Bounds on the magnetization curve of the spin-1 Heisenberg antiferromagnet on the maple-leaf lattice with centred hexagons, J = (1, 3/4, 2/3, 2/3)

Spins 1 sit on the infinite maple-leaf lattice with centred hexagons. Its 2D cell has seven sites (A1 to A6, B), and A5(0,−1) is A5 shifted by (0,−1) cells. Each cell's 21 bonds form four symmetry classes:
class 1, J₁ = 1: A1–A3, A1–A4, A2–A5(0,−1), A2–A6(0,−1), A3–A4, A5–A6 (making triangles)
class 2, J₂ = 3/4: A1–A2, A3–A6, A4–A5(1,0) (making dimers)
class 3, J₃ = 2/3: A1–A5(1,0), A1–A6(0,−1), A2–A3, A2–A4(−1,−1), A3–A5, A4–A6 (making hexagons)
class 4, J₄ = 2/3: A1–B(1,0), A2–B, A3–B, A4–B(1,1), A5–B, A6–B(1,1) (spokes, making six-arm stars)
H = Σ J Sᵢ·Sⱼ − h Σ Sᶻᵢ counts each bond once, with ħ = 1. Bound the ground-state energy per site e at every h ≥ 0, and the field h* at which all spins become polarized.

Decimal bounds and ranges are rounded outwards (lower ends down, upper ends up). Gaps and the trial energy's size come from the rounded bounds.

Let c₁, c₂, c₃, c₄ be the mean of ⟨S·S⟩ over each class, and m that of ⟨Sᶻ⟩, which by site letter is m = (6/7)m(A) + (1/7)m(B). Then e = (6/7)c₁ + (9/28)c₂ + (4/7)c₃ + (4/7)c₄ − hm. A piece with total spin T has Tᶻ ≤ T, so any rising line under its levels, plotted against T, is an operator inequality in Tᶻ. Averaged over the piece's symmetry copies, it holds for these means in any state. S₁, S₂, … are a piece's spins as listed, and a sum of spins shares its letter with its quantum number.

The bond A1–A3 has levels −2, −1, 1 at T = 0, 1, 2, so c₁ ≥ max[−2, 2m(A) − 2, 4m(A) − 3].
The bond A1–A2 likewise gives c₂ ≥ max[−2, 2m(A) − 2, 4m(A) − 3].
The bond A1–A5(1,0) likewise gives c₃ ≥ max[−2, 2m(A) − 2, 4m(A) − 3].
The bond A1–B(1,0) likewise gives c₄ ≥ max[−2, m(A) + m(B) − 2, 2m(A) + 2m(B) − 3].
(a) On the braced square {A1, B, A2, A3}, K = S₁+S₂, L = S₃+S₄ and T = K+L give 2K·L + 3S₃·S₄ = T(T+1) + (1/2)L(L+1) − K(K+1) − 6. Its lowest level for each T is −9, −9, −6, 1, 11 at T = 0, 1, 2, 3, 4, and Tᶻ averages to 3m(A) + m(B). So
  2c₁ + 2c₂ + 3c₃ + 4c₄ ≥ max[−9, 9m(A) + 3m(B) − 12, 21m(A) + 7m(B) − 20, 30m(A) + 10m(B) − 29].
(b) On the triangle {A1, A3, A4}, T = S₁+S₂+S₃ gives S₁·S₂ + S₁·S₃ + S₂·S₃ = (1/2)T(T+1) − 3. Its lowest level for each T is −3, −2, 0, 3 at T = 0, 1, 2, 3, and Tᶻ averages to 3m(A). So
  3c₁ ≥ max[−3, 3m(A) − 3, 6m(A) − 4, 9m(A) − 6].
(c) The triangle {A1, A2, A3} has the levels of (b), and Tᶻ averages to 3m(A). So
  c₁ + c₂ + c₃ ≥ max[−3, 3m(A) − 3, 6m(A) − 4, 9m(A) − 6].
(d) The triangle {A1, A6(0,−1), B(1,0)} has the levels of (b), and Tᶻ averages to 2m(A) + m(B). So
  c₃ + 2c₄ ≥ max[−3, 2m(A) + m(B) − 3, 4m(A) + 2m(B) − 4, 6m(A) + 3m(B) − 6].

Minimizing e under these, with c₁ ≤ 1, c₂ ≤ 1, c₃ ≤ 1, c₄ ≤ 1, |m(A)| ≤ 1 and |m(B)| ≤ 1, gives a broken line:
h | optimal c₁, c₂, c₃, c₄ | optimal m(A), m(B) | e ≥
0 to 3/2 | −1, 0, −2, −1/4 | 0, 1/2 | −15/7 − (1/14)h
3/2 to 39/16 | −1, −1, −1, −1/2 | 0, 1 | −57/28 − (1/7)h
39/16 to 4 | −2/3, −4/3, 0, −1 | 1/3, 1/3 | −11/7 − (1/3)h
4 to 29/6 | −2/3, −4/3, 0, −1/3 | 1/3, 1 | −25/21 − (3/7)h
29/6 to 5 | −1/3, −2/3, 0, 0 | 1/2, 1 | −1/2 − (4/7)h
5 to 21/4 | −1/6, −2/3, 1/3, −1/6 | 7/12, 5/6 | −11/42 − (13/21)h
21/4 to 6 | 0, −1/3, 1/3, −1/6 | 2/3, 2/3 | −1/84 − (2/3)h
6 to 43/6 | 0, −1/3, 1/3, 1/3 | 2/3, 1 | 23/84 − (5/7)h
above 43/6 | 1, 1, 1, 1 | 1, 1 | 65/28 − h
As e is concave in h, and its slope is at least −1, only the corners need proof, each by a positive combination of the inequalities. For example:
  h = 0: e = (3/28)c₃ + (1/7)(2c₁ + 2c₂ + 3c₃ + 4c₄) + (15/28)c₁ + (1/28)(c₁ + c₂ + c₃) ≥ −3/14 − 9/7 − 15/28 − 3/28 = −15/7
  h = 29/6: e = (1/21)(−m(B)) + (1/14)(c₄ − 2m(A) − 2m(B)) + (15/28)(c₁ − 2m(A)) + (9/28)(c₁ + c₂ + c₃ − 6m(A)) + (1/4)(c₃ + 2c₄ − 4m(A) − 2m(B)) ≥ −1/21 − 3/14 − 5/7 − 9/7 − 1 = −137/42
  h = 43/6: e = (11/84)(−m(B)) + (1/14)(c₄ − 2m(A) − 2m(B)) + (15/28)(c₁ − 3m(A)) + (9/28)(c₁ + c₂ + c₃ − 9m(A)) + (1/4)(c₃ + 2c₄ − 6m(A) − 3m(B)) ≥ −11/84 − 3/14 − 15/14 − 27/14 − 3/2 = −407/84

Trial states give upper bounds. In the cone state the spins have azimuth 0° at A1, 120° at A2, 240° at A3, 120° at A4, 120° at A5, 0° at A6, 0° at B, advancing by 120° and 120° per cell along the axes, and one polar angle θ. So e ≤ −(65/56) sin²θ + (65/28) cos²θ − h cos θ, which is least at cos θ = (28/195)h, up to 1.
State 1 has all spins up: c₁ = 1, c₂ = 1, c₃ = 1, c₄ = 1 and m = 1, so e ≤ 65/28 − h.

The pieces are added one at a time below. Gaps are relative to 1.160, the size of the trial energy at h = 0. The last column is what the inequalities allow once e is at most the trial energy, before that is rounded.
h | e ≥ from bonds | with (a) | with (b) | with (c) | with (d) | e ≤ | gap | m over its saturated value
0 | −4.643 | −2.768 | −2.215 | −2.143 | −2.143 | −1.160 (cone) | 85% | ≤ 0.44
2 | −4.643 | −3.054 | −2.500 | −2.429 | −2.322 | −1.447 (cone) | 75% | ≤ 0.64
4 | −4.643 | −3.608 | −3.227 | −3.179 | −2.905 | −2.309 (cone) | 51% | 0.04 to 0.81
6 | −5.322 | −4.608 | −4.354 | −4.306 | −4.012 | −3.745 (cone) | 23% | 0.42 to 0.95

Above h = 43/6 the lower bound equals the polarized state's energy, so h* ≤ 43/6. The cone is lower than that state up to h = 195/28. So 6.964 ≤ h* ≤ 7.167.